Ising model on the Shastry–Sutherland lattice, with J₁, J₂, J₃, J₄, J₅ and J₆

The infinite Shastry–Sutherland lattice has sites (1,−2), (−2,−1), (2,1), (−1,2), repeated with periods (6,0) and (0,6), with metric R² = x² + y². Each site has a spin σ = ±1, and H = Σ J σᵢσⱼ, counting each pair once, with couplings labelled by symmetry class.

class | R² | example | pairs per site
1 | 8 | (4,−1) to (2,1) | 1/2
2 | 10 | (2,1) to (−1,2) | 2
3 | 20 | (−2,−1) to (2,1) | 1
4 | 32 | (1,−2) to (5,2) | 1/2
5 | 34 | (1,−2) to (−4,1) | 2
6 | 36 | (−4,1) to (2,1) | 2

Bound the ground-state energy per site, E₀, for (J₁, J₂, J₃, J₄, J₅, J₆) = (5, 4, 2, −1, −1, 1), (−4, 2, 2, 1, −2, −1), (−20, −3, −4, 12, 12, 7) and (−20, 2, −2, 7, −6, 3).

With spatial averages C = ⟨σᵢσⱼ⟩, the energy per site is E = (1/2)J₁C₁ + 2J₂C₂ + J₃C₃ + (1/2)J₄C₄ + 2J₅C₅ + 2J₆C₆. An inequality that holds in every state of a small cluster can be averaged over all the cluster's symmetry images. That makes it a linear constraint on these moments in any configuration, periodic or not. Below, a, b, c, … are the values on a cluster's sites, in order, and brackets give the classes of their pairs. Each step adds a constraint that the last optimum violates, and minimizes E again. The steps were picked from a wider search, with the final certificate known.

For (5, 4, 2, −1, −1, 1), E = (5/2)C₁ + 8C₂ + 2C₃ − (1/2)C₄ − 2C₅ + 2C₆. Term by term, E ≥ −17 at the moments (C₁, C₂, C₃, C₄, C₅, C₆) = (−1, −1, −1, 1, 1, −1).
On the triangle a (2,1), b (−1,2), c (1,4) [bc in class 1; ab, ac in 2], ⟨(a+b+c)²⟩ = 3 + 2C₁ + 4C₂ ≥ 1, as the sum is odd, so L₁ = 1 + C₁ + 2C₂ ≥ 0. It was −2 at the last optimum; now linear programming gives E ≥ −12 at (1, −1, −1, 1, 1, −1).
On the right triangle a (1,−2), b (2,1), c (−1,2) [ab, bc in 2; ac in 3], (a+b+c)² ≥ 1 gives L₂ = 1 + 2C₂ + C₃ ≥ 0. It was −2; now E ≥ −9 at (−1, 0, −1, 1, 1, −1).
On (1,−2), (−4,1), (1,4) [ab, bc in 5; ac in 6], (a−b+c)² ≥ 1 gives L₃ = 1 − 2C₅ + C₆ ≥ 0. It was −2; now E ≥ −7 at (−1, 0, −1, 1, 0, −1).
On (1,−2), (−1,2), (1,4) [bc in 1; ab in 3; ac in 6], (a+b+c)² ≥ 1 gives L₄ = 1 + C₁ + C₃ + C₆ ≥ 0. It was −2; now E ≥ −13/2 at (0, −1/2, 0, 1, 0, −1).
On (1,−2), (2,1), (1,4) [ab, bc in 2; ac in 6], (a+b+c)² ≥ 1 gives L₅ = 1 + 2C₂ + C₆ ≥ 0. It was −1; now E ≥ −6 at (−1/3, −1/3, −1/3, 1, 1/3, −1/3).
On a (1,−2), b (−2,−1), c (2,1), d (−1,2), e (1,4) [de in 1; ab, ac, bd, cd, ce in 2; ad, bc in 3; be in 5; ae in 6], ⟨(a+b+c+d+e)²⟩ = 5 + 2C₁ + 10C₂ + 4C₃ + 2C₅ + 2C₆ ≥ 1, so L₆ = 2 + C₁ + 5C₂ + 2C₃ + C₅ + C₆ ≥ 0. It was −2/3; now E ≥ −28/5 at (−3/5, −1/5, −3/5, 1, 3/5, 1/5).
On (1,−2), (−1,2), (5,2) [ab in 3; ac in 4; bc in 6], (a+b−c)² ≥ 1 gives L₇ = 1 + C₃ − C₄ − C₆ ≥ 0. It was −4/5; now E ≥ −11/2 at (0, −1/2, 0, 1, 1/2, 0).
The certificate is E + 11/2 = (7/4)L₁ + (3/8)L₂ + (11/8)L₃ + (3/4)L₆ + (1/8)L₇ + (3/8)(1 − C₄), in which no term is negative. From above, a search of periodic cells suggests σ = −1 only where x − y ≡ 1, 3 mod 8 (16-site cell). Per cell 4 of 8, 24 of 32, 8 of 16, 0 of 8, 8 of 32 and 16 of 32 pairs are antiparallel, which matches the optimum, so E₀ = −11/2.
Relative to the ordering energy (a uniformly random configuration’s energy minus this one’s), 11/2, the gap went 209%, 118%, 64%, 27%, 18%, 9.1%, 1.8%, 0, and dropping one constraint reopens it to 64% (L₁), 33% (L₃), 9.1% (L₆) or 1.8% (L₇). Dropping just L₂ costs nothing. For general couplings the multipliers are (J₁ + 2J₂ − 2J₃ − 2J₅ − 4J₆)/4 on L₁, (14J₂ − 7J₁ − 6J₃ − 6J₅ − 12J₆)/8 on L₂, (J₁ − 2J₂ + 2J₃ − 6J₅ + 4J₆)/8 on L₃, (J₁ − 2J₂ + 2J₃ + 2J₅ + 4J₆)/4 on L₆, (3J₁ − 6J₂ + 6J₃ − 2J₅ − 4J₆)/8 on L₇ and (6J₂ + 2J₅ + 4J₆ − 3J₁ − 6J₃ − 4J₄)/8 on (1 − C₄). Varying J₂ alone, the proof holds for 53/14 ≤ J₂ ≤ 25/6.

For (−4, 2, 2, 1, −2, −1), E = −2C₁ + 4C₂ + 2C₃ + (1/2)C₄ − 4C₅ − 2C₆. With L₁ to L₇, E ≥ −21/2 at (1, −1, 1, −1, 1, 1).
On (4,−1), (2,1), (−1,2) [ab in 1; bc in 2; ac in 5], (b+c−a)² ≥ 1 gives L₈ = 1 − C₁ + C₂ − C₅ ≥ 0. It was −2; now E ≥ −17/2 at (0, 0, −1, −1, 1, 1).
On (−4,1), (2,1), (1,4) [bc in 2; ac in 5; ab in 6], (b+c−a)² ≥ 1 gives L₉ = 1 + C₂ − C₅ − C₆ ≥ 0. It was −1; now E ≥ −13/2 at (1, 0, −1, −1, 0, 1).
On the sites of L₄, (a+b−c)² ≥ 1 gives L₁₀ = 1 − C₁ + C₃ − C₆ ≥ 0. It was −2; now E ≥ −57/10 at (1/5, −1/5, −3/5, −1, 3/5, 1/5).
On (1,−2), (2,1), (5,2) [ab, bc in 2; ac in 4], (a+b+c)² ≥ 1 gives L₁₁ = 1 + 2C₂ + C₄ ≥ 0. It was −2/5; now E ≥ −11/2 at (1/5, −1/5, −3/5, −3/5, 3/5, 1/5).
On the sites of L₆, ⟨(a+b+c+d−e)²⟩ = 5 − 2C₁ + 6C₂ + 4C₃ − 2C₅ − 2C₆ ≥ 1, so L₁₂ = 2 − C₁ + 3C₂ + 2C₃ − C₅ − C₆ ≥ 0. It was −4/5; now E ≥ −31/6 at (1/3, 0, −1/3, −1, 2/3, 1/3).
The certificate is E + 31/6 = (2/3)L₃ + (2/3)L₈ + (4/3)L₉ + (2/3)L₁₀ + (2/3)L₁₂ + (1/2)(1 + C₄). Take σ = −1 only where y ≡ 1, 4, 11, 14, 16, 17 mod 18 (12-site cell). Per cell 2 of 6, 12 of 24, 8 of 12, 6 of 6, 4 of 24 and 8 of 24 pairs are antiparallel, which matches the optimum, so E₀ = −31/6.
Relative to the ordering energy, 31/6, the gap went 103%, 65%, 26%, 10%, 6.5%, 0, and dropping one constraint reopens it to 10% (L₃), 6.5% (L₈), 26% (L₉), 26% (L₁₀) or 6.5% (L₁₂). The simpler choice of σ = −1 only where y ≡ 1, 5, 8, 10 mod 12 (8-site cell) has moments (0, −1/2, 0, 0, 1/2, 0), so the certificate's nonzero terms are L₁₀ = 1 and 1 + C₄ = 1, and it lies (2/3)·1 + (1/2)·1 = 7/6 above the lower bound.

For (−20, −3, −4, 12, 12, 7), E = −10C₁ − 6C₂ − 4C₃ + 6C₄ + 24C₅ + 14C₆. With L₁ to L₁₂, E ≥ −64 at (1, 1, 1, −1, −1, −1).
On the sites of L₃, (a+b+c)² ≥ 1 gives L₁₃ = 1 + 2C₅ + C₆ ≥ 0. It was −2; now E ≥ −40 at (1, 1, 1, −1, 0, −1).
On the sites of L₈, (a−b+c)² ≥ 1 gives L₁₄ = 1 − C₁ − C₂ + C₅ ≥ 0. It was −1; now E ≥ −34 at (1, 0, 1, −1, 0, −1).
On the sites of L₄, (a−b+c)² ≥ 1 gives L₁₅ = 1 − C₁ − C₃ + C₆ ≥ 0. It was −2; now E ≥ −26 at (1, 0, −1, −1, 0, −1).
On the sites of L₇, (a+b+c)² ≥ 1 gives L₁₆ = 1 + C₃ + C₄ + C₆ ≥ 0. It was −2; now E ≥ −128/5 at (−1/5, 1, 3/5, −1, −1/5, −3/5).
On the sites of L₁₁, (a−b+c)² ≥ 1 gives L₁₇ = 1 − 2C₂ + C₄ ≥ 0. It was −2; now E ≥ −126/5 at (3/5, 0, 1/5, −1, −2/5, −1/5).
On (1,−2), (−4,1), (5,2) [ac in 4; ab in 5; bc in a further class 11, with R² = 82], (a+b+c)² ≥ 1 gives 1 + C₄ + C₅ + C₁₁ ≥ 0. On a (−2,−1), b (4,−1), c (2,1), d (−1,2), e (4,5) [bc in 1; ad, cd in 2; ac, ce in 3; bd, de in 5; ab, be in 6; ae in a further class 9, with R² = 72], ⟨(a+b−c+d+e)²⟩ = 5 − 2C₁ − 4C₃ + 4C₅ + 4C₆ + 2C₉ ≥ 1, so 2 − C₁ − 2C₃ + 2C₅ + 2C₆ + C₉ ≥ 0. On a (1,−2), b (−4,1), c (−1,2), d (1,4), e (2,7) [cd in 1; bc, de in 2; ac in 3; ab, bd, ce in 5; ad in 6; be in 9; ae in 11], ⟨(a+b−c+d−e)²⟩ = 5 − 2C₁ − 4C₂ − 2C₃ + 6C₅ + 2C₆ − 2C₉ − 2C₁₁ ≥ 1, so 2 − C₁ − 2C₂ − C₃ + 3C₅ + C₆ − C₉ − C₁₁ ≥ 0. Adding these three cancels C₉ and C₁₁ and leaves L₁₈ = 5 − 2C₁ − 2C₂ − 3C₃ + C₄ + 6C₅ + 3C₆ ≥ 0. It was −4/5; now E ≥ −95/4 at (3/4, −1/8, 0, −3/4, −3/8, −1/4).
On (4,−1), (2,1), (−2,5) [ab in 1; bc in 4; ac in a further class 9′, with R² = 72], (b+c−a)² ≥ 1 gives 1 − C₁ + C₄ − C₉′ ≥ 0. On (1,−2), (−4,1), (5,2) [ac in 4; ab in 5; bc in 11], (a+b+c)² ≥ 1 gives 1 + C₄ + C₅ + C₁₁ ≥ 0. On a (−1,−4), b (5,−4), c (2,1), d (−1,2), e (5,2) [cd, ce in 2; ac, bc in 5; ab, ad, be, de in 6; bd in 9; ae in 9′], ⟨(a+b+c+d+e)²⟩ = 5 + 4C₂ + 4C₅ + 8C₆ + 2C₉ + 2C₉′ ≥ 1, so 2 + 2C₂ + 2C₅ + 4C₆ + C₉ + C₉′ ≥ 0. On a (1,−2), b (−4,1), c (−1,2), d (1,4), e (2,7) [cd in 1; bc, de in 2; ac in 3; ab, bd, ce in 5; ad in 6; be in 9; ae in 11], ⟨(a+b−c+d−e)²⟩ = 5 − 2C₁ − 4C₂ − 2C₃ + 6C₅ + 2C₆ − 2C₉ − 2C₁₁ ≥ 1, so 2 − C₁ − 2C₂ − C₃ + 3C₅ + C₆ − C₉ − C₁₁ ≥ 0. Adding these four cancels C₉, C₉′ and C₁₁ and leaves L₁₉ = 6 − 2C₁ − C₃ + 2C₄ + 6C₅ + 5C₆ ≥ 0. It was −1/2; now E ≥ −23 at (1/2, 0, 0, −1, −1/2, 0).
The certificate is E + 23 = (1/2)L₁₁ + (3/2)L₁₃ + (9/2)L₁₄ + (5/4)L₁₆ + (5/4)L₁₈ + (3/2)L₁₉. Take σ = −1 only where 5x + y ≡ 1, 3, 5, 7, 9, 11, 13, 15, 19, 41, 45, 47 mod 48 (32-site cell). Per cell 4 of 16, 32 of 64, 16 of 32, 16 of 16, 48 of 64 and 32 of 64 pairs are antiparallel, which matches the optimum, so E₀ = −23.
Relative to the ordering energy, 23, the gap went 178%, 74%, 48%, 13%, 11%, 9.6%, 3.3%, 0, and dropping one constraint reopens it to 4.3% (L₁₃), 10% (L₁₄), 7.2% (L₁₈) or 3.3% (L₁₉). Dropping just L₁₁ or L₁₆ costs nothing. As C₆ = −(1/2)L₁₁ − (1/2)L₁₃ − (1/2)L₁₄ − (1/4)L₁₆ − (1/4)L₁₈ + (1/2)L₁₉, any configuration within ε of E₀ has −ε ≤ C₆ ≤ (1/3)ε.

For (−20, 2, −2, 7, −6, 3), E = −10C₁ + 4C₂ − 2C₃ + (7/2)C₄ − 12C₅ + 6C₆. With L₁ to L₁₉, E ≥ −159/10 at (3/5, 0, 1/5, −1, 2/5, −1/5).
On (4,−1), (2,1), (−2,5) [ab in 1; bc in 4; ac in 9′], (b+c−a)² ≥ 1 gives 1 − C₁ + C₄ − C₉′ ≥ 0. On (1,−2), (−4,1), (5,2) [ac in 4; ab in 5; bc in 11], (a−b+c)² ≥ 1 gives 1 + C₄ − C₅ − C₁₁ ≥ 0. On a (−1,−4), b (5,−4), c (2,1), d (−1,2), e (5,2) [cd, ce in 2; ac, bc in 5; ab, ad, be, de in 6; bd in 9; ae in 9′], ⟨(a+b−c+d+e)²⟩ = 5 − 4C₂ − 4C₅ + 8C₆ + 2C₉ + 2C₉′ ≥ 1, so 2 − 2C₂ − 2C₅ + 4C₆ + C₉ + C₉′ ≥ 0. On a (1,−2), b (−4,1), c (−1,2), d (1,4), e (2,7) [cd in 1; bc, de in 2; ac in 3; ab, bd, ce in 5; ad in 6; be in 9; ae in 11], ⟨(a−b−c+d+e)²⟩ = 5 − 2C₁ + 4C₂ − 2C₃ − 6C₅ + 2C₆ − 2C₉ + 2C₁₁ ≥ 1, so 2 − C₁ + 2C₂ − C₃ − 3C₅ + C₆ − C₉ + C₁₁ ≥ 0. Adding these four cancels C₉, C₉′ and C₁₁ and leaves L₂₀ = 6 − 2C₁ − C₃ + 2C₄ − 6C₅ + 5C₆ ≥ 0. It was −4/5; now E ≥ −213/14 at (5/7, 0, 1/7, −1, 2/7, −1/7).
The certificate is E + 213/14 = (48/7)L₈ + (10/7)L₁₅ + (2/7)L₁₆ + (10/7)L₁₇ + (6/7)L₂₀ + (1/14)(1 + C₄). Take σ = −1 only at (1,−14), (−7,−4), (−1,−4), (5,−4), (1,−2), (−14,−1), (−8,−1), (−2,−1), (4,−1), (10,−1), (−16,1), (−10,1), (−4,1), (2,1), (8,1), (−1,2), (11,2), (−5,4), (1,4), (7,4), (4,11), (2,13), (5,14), (1,16), with periods (12,−12), (18,18) (48-site cell). Per cell 4 of 24, 48 of 96, 22 of 48, 24 of 24, 32 of 96 and 52 of 96 pairs are antiparallel, and the moments are (2/3, 0, 1/12, −1, 1/3, −1/12), so −213/14 ≤ E₀ ≤ −89/6. The gap, (10/7)·(1/6) + (6/7)·(1/6) = 8/21, comes from L₁₅ = 1/6 and L₂₀ = 1/6. The search did not close it.
Relative to the ordering energy, 89/6, the gap went 7.2%, 2.6%, and dropping one constraint widens it to 30% (L₈), 10% (L₁₅), 4.5% (L₁₆), 18% (L₁₇) or 7.2% (L₂₀). The simpler choice of σ = −1 only where x − y ≡ 1, 3, 5, 7, 9, 11 mod 24 (16-site cell) has moments (1, 1/2, 0, 0, 1/2, 0), so the certificate's nonzero terms are L₁₆ = 1, L₂₀ = 1 and 1 + C₄ = 1, and it lies (2/7)·1 + (6/7)·1 + (1/14)·1 = 17/14 above the lower bound.

The searches whose results were kept took 0.8 s.